A particle in a polyiamond of 16 triangles

·· ▼A ▲B ▼C ▲D ·· ··
▼E ▲F ▼G ▲H ▼I ▲J ▼K
·· ▼L ▲M ▼N ▲O ▼P ··

These equilateral triangles of side 1 are joined along their common edges. Bound the lowest eigenvalue λ₁ of the continuum −∇² with hard walls. Which corners limit the accuracy?

Bounds are rounded outwards (lower ones down, upper ones up), and the tabulated levels μ are rounded down. Gaps come from the printed bounds.

The area is 4√3, so Faber–Krahn gives λ₁ ≥ 2.622. Along the three lattice directions, chord lengths ℓ are at most (4, 3, 3) in G, H and I; (3, 3, 3) in N; (4, 3, 2) in F and J. Each chord costs at least π²/ℓ², |∇ψ|² is 2/3 of the three squared derivatives' sum, and no triangle, listed or not, has a smaller Σ1/ℓ² than the first, so λ₁ ≥ (2π²/3)(1/16 + 1/9 + 1/9) ≥ 1.873.

Crouzeix–Raviart functions are linear on each triangle and match only at edge midpoints. Their lowest level μ obeys μu = 16u − 4s, where s sums u over the other edges of an edge's two triangles. By Collatz–Wielandt, the largest s/u for any positive u on the 18 inner edges bounds μ from below:

edge | u | s | s/u ≤
AB | 32 | 38 + 68 = 106 | 3.313
BC | 38 | 32 + 68 + 27 = 127 | 3.343
BG | 68 | 32 + 38 + 68 + 89 = 227 | 3.339
CD | 27 | 38 + 51 = 89 | 3.297
DI | 51 | 27 + 83 + 59 = 169 | 3.314
EF | 32 | 68 + 38 = 106 | 3.313
FG | 68 | 68 + 32 + 38 + 89 = 227 | 3.339
FL | 38 | 32 + 68 + 25 = 125 | 3.290
GH | 89 | 68 + 68 + 83 + 78 = 297 | 3.338
HI | 83 | 51 + 89 + 78 + 59 = 277 | 3.338
HN | 78 | 89 + 83 + 44 + 44 = 260 | 3.334
IJ | 59 | 51 + 83 + 28 + 34 = 196 | 3.323
JK | 28 | 59 + 34 = 93 | 3.322
JP | 34 | 59 + 28 + 24 = 111 | 3.265
LM | 25 | 38 + 44 = 82 | 3.280
MN | 44 | 78 + 25 + 44 = 147 | 3.341
NO | 44 | 78 + 44 + 24 = 146 | 3.319
OP | 24 | 34 + 44 = 78 | 3.250

So μ ≥ 16 − 4×127/38 = 50/19, from BC. Liu's bound 1/λ₁ ≤ 1/μ + (0.1893h)² allows for what such functions miss on triangles of side h. With h = 1 it gives λ₁ ≥ 2.404. From above, take a continuous piecewise linear ψ with these values on the lattice with h = 1/2, where dots lie on the wall:

     ·   ·   ·   ·   ·
       ·   4   8   7   ·
 ·   ·   ·  12  16  11   ·   ·   ·
   ·   4  12  19  19  12   4   ·
     ·   8  15  18  15   8   ·
       ·   7  11  11   7   ·
         ·   ·   ·   ·   ·

With Σψ² = 2934 and Σψψ′ = 7124 over neighbouring pairs, λ₁ ≤ 32(8802 − 7124)/(8802 + 7124) ≤ 3.372. On finer meshes, the same two methods give:

h | edges | μ | lower | upper | gap/upper | time
1/2 | 84 | 2.9405 | 2.865 | 3.365 | 15% | 7 ms
1/4 | 360 | 3.036 | 3.015 | 3.180 | 5.2% | 10 ms
1/8 | 1488 | 3.072 | 3.066 | 3.124 | 1.9% | 30 ms
1/16 | 6048 | 3.0858 | 3.084 | 3.106 | 0.71% | 0.2 s (also bounding λ₂ to λ₅)

The finest mesh also proves λ₂ ≥ ρ = 7.14. For a normalized trial state u of energy Λ < ρ and a field σ with div σ = −Λu, let η² = ∫|σ − ∇u|². Lehmann–Goerisch gives 1/λ₁ ≤ 1/Λ + ρη²/(Λ²(ρ − Λ)).

degree | triangles | η² | lower | upper Λ | gap/upper | time
2 | 64 | 0.035 | 3.059 | 3.1203 | 2.0% | 9 ms
4 | 64 | 0.0084 | 3.085 | 3.1001 | 0.49% | 10 ms
2 | 112, graded | 0.0061 | 3.089 | 3.1005 | 0.37% | 10 ms
4 | 160, graded | 4.06×10⁻⁵ | 3.094796 | 3.094868 | 0.0023% | 30 ms

At a corner of angle θ, ψ grows as r to the power 180°/θ. With degree 4 and no grading, the small triangles that touch singular corners hold these shares of η²:

corner shared by | angle | exponent | share
ABEFG | 300° | 3/5 | 87.2%
DIJK | 240° | 3/4 | 12.1%
CD | 120° | 3/2 | 0.1%
LM | 120° | 3/2 | 0.1%
OP | 120° | 3/2 | 0.1%

The rest of the mesh holds 0.4%.